Two-mode Rabi model: lowest level of a sector

A doublet (σz = ±1, σ₊ = σ₋† = |↑⟩⟨↓|) couples to untruncated oscillators a and b. In units of a's quantum,
H = a†a + b†b + 0.25σz + 0.1(ab + a†b†)(σ₊ + σ₋).
Enclose the lowest energy E among the states that H connects to |0,0,↓⟩ (no quanta in a, none in b).

Bounds are rounded outwards (lower ones down, upper ones up). Gaps, misses and percentage errors come from the printed numbers.

abσ₊ annihilates |0,0,↓⟩, and a†b†σ₊ and a†b†σ₋ alternately generate |0,0,↓⟩, |1,1,↑⟩, |2,2,↓⟩, |3,3,↑⟩, |4,4,↓⟩, …. In this chain d(n) = ⟨n|H|n⟩ and β(n) = ⟨n−1|H|n⟩², counting sites from 0.
|2j,2j,↓⟩: d(2j) = 2j + 2j − 0.25 = 4j − 0.25, β(2j) = 0.01(2j)².
|2j+1,2j+1,↑⟩: d(2j+1) = (2j+1) + (2j+1) + 0.25 = 4j + 2.25, β(2j+1) = 0.01(2j+1)².
Thus d = −0.25, 2.25, 3.75, 6.25, 7.75, 10.25, 11.75, 14.25, … and β = 0, 0.01, 0.04, 0.09, 0.16, 0.25, 0.36, 0.49, ….

For any weight q > 0, a link can lower the energy by at most qψ(n)² + (β/q)ψ(n−1)², by a completed square. So H ≥ diag R, with R(n) = d(n) − q(n) − β(n+1)/q(n+1) and q(0) = 0. The weights q(2j) = 1.6(2j) and q(2j+1) = 1.6(2j+1) give
R(2j) = 4j − 0.25 − 1.6(2j) − 0.00625(2j+1) = 0.7875j − 0.25625,
R(2j+1) = 4j + 2.25 − 1.6(2j+1) − 0.00625(2j+2) = 0.7875j + 0.6375.
So R = −0.25625, 0.6375, 0.53125, 1.425, 1.31875, … and E ≥ R(0) = −0.25625.

Now keep sites 0 to 3 exact. Beyond site 3, R(n) ≥ R(4) = 1.31875 ≥ x = −0.2542, so there the pivots of H − x, eliminated inwards by p(n) = d(n) − x − β(n+1)/p(n+1), are at least q(n). From q(4) = 6.4, rounding down:
p(3): 6.5042 − 0.16/6.4 → 6.4792
p(2): 4.0042 − 0.09/6.4792 → 3.9903
p(1): 2.5042 − 0.04/3.9903 → 2.4941
p(0): 0.0042 − 0.01/2.4941 → 0.0001
All are positive, so E ≥ −0.2542. The state ψ = (50, −2) has Σψ² = 2504 and Σdψ² = −625 + 9 = −616, and the links subtract 2(100√0.01) ≥ 20, so ⟨H⟩ ≤ (−616 − 20)/2504 ≤ −0.2539.

The coupling lowers the level by S = d(0) − E ≈ 0.00401. Each row is a separate certificate, whose pivots keep more digits than the worked ones.
last site kept | lower (pivots) | upper (chain cut there) | gap/S | time
1 | −0.254014 | −0.253993 | 0.0052 | 3 ms
2 | −0.254009668 | −0.254009591 | 1.9e-5 | 4 ms
3 | −0.2540096474 | −0.2540096471 | 7.5e-8 | 4 ms

The bound −0.25625 misses by 56% of S, of which 64% is ⟨R⟩ − R(0) and 36% the dropped squares. Uncertified, ⟨a†a⟩ ≈ 0.00161, ⟨b†b⟩ ≈ 0.00161 and ⟨σz⟩ ≈ −0.997.

Second-order perturbation theory about site 0 gives −0.25 − 0.01/2.5 ≈ −0.2540000, which is too high by 0.24% of S. Fourth order adds (0.01/2.5²)(0.01/2.5 − 0.04/4) ≈ −0.0000096, and the sum, −0.2540096, is too high by 0.0012% of S. Without the odd links (rotating-wave approximation) the lowest level is the unpaired |0,0,↓⟩, at −0.25, which is too high by 100% of S.

With the couplings scaled by λ, new round weights, and the miss and S taken from each row's upper bound:
λ | bound from the least R | E | its miss/S
0.25 | −0.250500 | [−0.250251, −0.250250] | 100%
0.5 | −0.252000 | [−0.251001, −0.251000] | 100%
1.5 | −0.26500 | [−0.25905, −0.25904] | 66%
2 | −0.27500 | [−0.26616, −0.26615] | 55%
3 | −0.3063 | [−0.2869, −0.2868] | 53%